Band bottom of a hexagonal array of antidots with plane group p6

A particle in the infinite continuum has H = −∇²/(4π²) + V. The cell is spanned by two unit vectors 120° apart. With centres in fractional coordinates, V = 15 in discs of radius 0.09 centred at (1/15, 0.4), (1/3, 14/15), (0.4, 1/3), (0.6, 2/3), (2/3, 1/15) and (14/15, 0.6); and V = 0 elsewhere. Bound its least energy E₀.

Bounds are rounded outwards (lower ones down, upper ones up), and each term in a sum's upper bound is rounded up. Percentage widths come from the printed numbers.

The discs fill f = 6×π×0.09²/(√3/2) ≈ 0.1763 of the cell. So ⟨V⟩ ≈ 2.6445, its variance is σ² ≈ 32.67, and 0 ≤ E₀ ≤ 2.65. Wave vectors are listed in the reciprocal basis, so exp(2πi G·r) is periodic for integers G = (h, j), and |G|² = (4/3)[h² + hj + j²]. The ground state is periodic, and every wave but the constant has kinetic energy t = |G|² ≥ 4/3. Temple's bound fails, since 4/3 doesn't exceed ⟨V⟩. Capping all those t at 4/3 lowers H to 4/3 + V minus 4/3 times the projector on the constant. So E is a lower bound if 4/3 + V − E is positive, with harmonic mean at least 4/3. At E = 0.21 that mean is 1/(0.1763/(4/3 + 14.79) + 0.8237/(4/3 − 0.21)) ≈ 1.344.

The Fourier coefficients are V(G) = V f F S, where F = 2J₁(x)/x at x = 2π|G| × radius, and S is the mean of exp(−2πi G·r) over the centres. Let w sum |V(G)|² over a set of equivalent G, so that by Parseval the w total σ². Off the constant, H ≥ t, so by the Schur complement any E below 4/3 with Σ w/(t − E) ≤ ⟨V⟩ − E is a lower bound. Try E = −0.72, with F and w calculated from unrounded values:

G | count | t | x | F | S | w | w/(t + 0.72) ≤
(1, 0) | 6 | 4/3 | 0.65 | 0.948 | −0.132 | 0.655 | 0.319
(1, 1) | 6 | 4 | 1.13 | 0.848 | −0.396 | 4.730 | 1.003
(2, 0) | 6 | 16/3 | 1.31 | 0.801 | 0.159 | 0.685 | 0.114
(1, 2) | 6 | 28/3 | 1.73 | 0.671 | 0.631 | 7.502 | 0.747
(2, 1) | 6 | 28/3 | 1.73 | 0.671 | −0.373 | 2.620 | 0.261
(3, 0) | 6 | 12 | 1.96 | 0.591 | 0.539 | 4.266 | 0.336
(2, 2) | 6 | 16 | 2.26 | 0.483 | −0.348 | 1.18 | 0.071
(1, 3) | 6 | 52/3 | 2.35 | 0.450 | −0.081 | 0.0564 | 0.004
(3, 1) | 6 | 52/3 | 2.35 | 0.450 | −0.291 | 0.720 | 0.040

The remaining 10.26, or 31% of σ², has t ≥ 64/3 and adds at most 0.466. The total, 3.361, is under ⟨V⟩ − E ≥ 3.364, so E₀ ≥ −0.72, which is worse than 0.21, and even than min V.

Now keep all waves below t = Λ, and write [g] for a function's matrix in them. Schur's bound subtracts ([V²] − [V]²)/(Λ − E) from [V]. Capping the kinetic energy at Λ replaces [V] by [1/(Λ + V − E)]⁻¹ − Λ + E, since a positive g is at least [1/g]⁻¹. Either way, E is a lower bound if t plus that matrix has no eigenvalue below E.

waves | Λ | Ritz (upper) | Schur | capped | width/(⟨V⟩ − E₀) | time
1 | 4/3 | 2.65 | −3.77 | 0.21 | 144% | 3 ms
7 | 4 | 1.37 | −2.46 | 0.54 | 49% | 2 ms
19 | 28/3 | 1.16 | −0.17 | 0.82 | 20% | 3 ms
73 | 28 | 0.966 | 0.898 | 0.918 | 2.8% | 8 ms
199 | 76 | 0.959 | 0.942 | 0.944 | 0.89% | 37 ms
595 | 676/3 | 0.9542 | 0.9512 | 0.9513 | 0.17% | 0.5 s

So 0.9513 ≤ E₀ ≤ 0.9542. From 73 waves on, the width falls about as Λ^−1.3. The Ritz state has kinetic energy 0.67, and 1.9% of its weight in the discs, which fill 18%.

Second-order perturbation theory has Σw/t ≈ 0.491 + 1.183 + 0.128 + 0.804 + 0.281 + 0.356 + 0.074 + 0.003 + 0.042, plus at most 0.481. Its energy, in [−1.20, −0.71], is provably too low.

At other strengths:

V scaled by | ⟨V⟩ | capped, one wave | E₀ from 199 waves
−1 | −2.64 | −13.92 | [−7.48, −7.33]
0.25 | 0.66 | 0.17 | [0.478, 0.481]
1 | 2.64 | 0.21 | [0.944, 0.959]
4 | 10.58 | 0.23 | [1.194, 1.238]